Four particles on a line with contact forces, of masses 1, 1, 1 and 1

In the 1D continuum (ħ = 1), four particles with masses 1, 1, 1 and 1 have
H = p₁²/2 + p₂²/2 + p₃²/2 + p₄²/2 − 4δ(x₁₃) − δ(x₁₄) − 4δ(x₂₃) − δ(x₂₄) + δ(x₃₄).
E is the bottom of the spectrum at zero total momentum, with no exchange symmetry imposed. Here xᵢⱼ = xᵢ − xⱼ.

Final and intermediate bounds are rounded outwards (lower ones down, upper ones up). Percentage gaps come from the printed bounds.

1. Pairs. If the momentum k is conjugate to a separation x, the lowest level of ak² − gδ(x) is −g²/(4a). A sum of such terms is at least the sum of their minima, and repulsions can be dropped. If each particle splits its kinetic energy equally among its attractive pairs, they get a = 1/2, 1/2, 1/2, 1/2, and E ≥ −(2·16/(1/2) + 2/(1/2))/4 = −17.

2. Local energy. The kinks of ψ = exp(−(1/2)(4|x₁₃| + |x₁₄| + 4|x₂₃| + |x₂₄| − |x₃₄|)) cancel every δ. With the particles in a given order, ψ decays along each gap at a rate that sums the coefficients across it. Let Q = Σ (change of rate at a particle)²/(its mass). With rates in units of 1/2, Hψ/ψ = −(1/8)Q. Up to symmetry the orders are
1234: rates 5, 10, 1; Q = 5² + 5² + 9² + 1² = 132
1243: rates 5, 10, 7; Q = 5² + 5² + 3² + 7² = 108
1324: rates 5, 4, 1; Q = 5² + 1² + 3² + 1² = 36
1342: rates 5, 4, 5; Q = 5² + 1² + 1² + 5² = 52
1423: rates 5, 4, 7; Q = 5² + 1² + 3² + 7² = 84
3124: rates 7, 4, 1; Q = 7² + 3² + 3² + 1² = 68
By Barta's inequality the worst order, 1234, gives E ≥ −(1/8)·132 = −16.5.

3. The same ψ as a trial state. An order's weight is its relative multiplicity (1 unless marked) over the product of its rates:
Σ weights = 1/50 + 1/350 + 1/20 + 1/100 + 1/140 + 1/28 = 22/175 ≤ 0.12572,
Σ weights·Q = 132/50 + 108/350 + 36/20 + 52/100 + 84/140 + 68/28 = 1452/175 ≥ 8.2971,
so E ≤ −(1/8)·8.2971/0.12572 ≤ −8.24.

Result: −16.5 ≤ E ≤ −8.24. Relative to the trial state's total binding, 8.24, the gaps are 106% (equal shares) and 100% (local energy). Orders equivalent to 1234 hold 15.9% of ψ², and those equivalent to 1324, with the largest weight, hold 39.8%.

The same argument bounds each pair of fragments. Their largest Q (0 for one without attraction) add up to one of these values, each shown for one split:
234 and 1: 5² + 5² = 50
124 and 3: 1² + 1² + 2² = 6
123 and 4: 4² + 4² + 8² = 96
34 and 12: 0
24 and 13: 1² + 1² + 4² + 4² = 34
So the break-up threshold is at least −(1/8)·96 = −12, which is too low for −8.24 to prove binding.

Second case. Four particles with masses 1, 1, 1 and 1 have
H = p₁²/2 + p₂²/2 + p₃²/2 + p₄²/2 − 4δ(x₁₂) − δ(x₁₃) − 2δ(x₁₄) − δ(x₂₃) − 2δ(x₂₄) + δ(x₃₄).

1. Pairs. If each particle splits its kinetic energy equally among its attractive pairs, they get a = 1/3, 5/12, 5/12, 5/12, 5/12, and E ≥ −(16/(1/3) + 2/(5/12) + 2·4/(5/12))/4 = −18.

2. Local energy. The kinks of ψ = exp(−(1/2)(4|x₁₂| + |x₁₃| + 2|x₁₄| + |x₂₃| + 2|x₂₄| − |x₃₄|)) cancel every δ. With rates in units of 1/2, Hψ/ψ = −(1/8)Q. Up to symmetry the orders are
1234: rates 7, 6, 3; Q = 7² + 1² + 3² + 3² = 68
1243: rates 7, 6, 1; Q = 7² + 1² + 5² + 1² = 76
1324: rates 7, 6, 3; Q = 7² + 1² + 3² + 3² = 68
1342: rates 7, 6, 7; Q = 7² + 1² + 1² + 7² = 100
1423: rates 7, 6, 1; Q = 7² + 1² + 5² + 1² = 76
3124: rates 1, 6, 3; Q = 1² + 5² + 3² + 3² = 44
By Barta's inequality the worst order, 1342, gives E ≥ −(1/8)·100 = −12.5.

3. The same ψ as a trial state.
Σ weights = 1/126 + 1/42 + 1/126 + 1/294 + 1/42 + 1/18 = 6/49 ≤ 0.12245,
Σ weights·Q = 68/126 + 76/42 + 68/126 + 100/294 + 76/42 + 44/18 = 1100/147 ≥ 7.4829,
so E ≤ −(1/8)·7.4829/0.12245 ≤ −7.638.

Result: −12.5 ≤ E ≤ −7.638. Relative to the trial state's total binding, 7.638, the gaps are 136% (equal shares) and 63.7% (local energy). Orders equivalent to 1342 hold 2.8% of ψ², and those equivalent to 3124, with the largest weight, hold 45.4%.

The same argument bounds each pair of fragments. Their largest Q (0 for one without attraction) add up to one of these values, each shown for one split:
234 and 1: 3² + 3² = 18
124 and 3: 6² + 6² = 72
123 and 4: 5² + 5² = 50
34 and 12: 4² + 4² = 32
24 and 13: 2² + 2² + 1² + 1² = 10
So the break-up threshold is at least −(1/8)·72 = −9, which is too low for −7.638 to prove binding.

Third case. Four particles with masses 1, 1, 1 and 1 have
H = p₁²/2 + p₂²/2 + p₃²/2 + p₄²/2 + δ(x₁₂) − 2δ(x₁₃) − δ(x₁₄) − 2δ(x₂₃) − δ(x₂₄) + δ(x₃₄).

1. Pairs. If each particle splits its kinetic energy equally among its attractive pairs, they get a = 1/2, 1/2, 1/2, 1/2, and E ≥ −(2·4/(1/2) + 2/(1/2))/4 = −5.

2. Local energy. The kinks of ψ = exp(−(1/2)(−|x₁₂| + 2|x₁₃| + |x₁₄| + 2|x₂₃| + |x₂₄| − |x₃₄|)) cancel every δ. With rates in units of 1/2, Hψ/ψ = −(1/8)Q. Up to symmetry the orders are
1234: rates 2, 6, 1; Q = 2² + 4² + 5² + 1² = 46
1243: rates 2, 6, 3; Q = 2² + 4² + 3² + 3² = 38
1324: rates 2, 1, 1; Q = 2² + 1² + 1² = 6
1342: rates 2, 1, 2; Q = 2² + 1² + 1² + 2² = 10
1423: rates 2, 1, 3; Q = 2² + 1² + 2² + 3² = 18
3124: rates 3, 1, 1; Q = 3² + 2² + 1² = 14
By Barta's inequality the worst order, 1234, gives E ≥ −(1/8)·46 = −5.75.

3. The same ψ as a trial state.
Σ weights = 1/12 + 1/36 + 1/2 + 1/4 + 1/6 + 1/3 = 49/36 ≤ 1.3612,
Σ weights·Q = 46/12 + 38/36 + 6/2 + 10/4 + 18/6 + 14/3 = 325/18 ≥ 18.055,
so E ≤ −(1/8)·18.055/1.3612 ≤ −1.658.

Result: −5 ≤ E ≤ −1.658. Relative to the trial state's total binding, 1.658, the gaps are 202% (equal shares) and 247% (local energy). Orders equivalent to 1234 hold 6.1% of ψ², and those equivalent to 1324, with the largest weight, hold 36.7%.

The same argument bounds each pair of fragments. Their largest Q (0 for one without attraction) add up to one of these values, each shown for one split:
234 and 1: 3² + 3² = 18
124 and 3: 2² + 2² = 8
123 and 4: 1² + 3² + 4² = 26
34 and 12: 0
24 and 13: 1² + 1² + 2² + 2² = 10
So the break-up threshold is at least −(1/8)·26 = −3.25, which is too low for −1.658 to prove binding.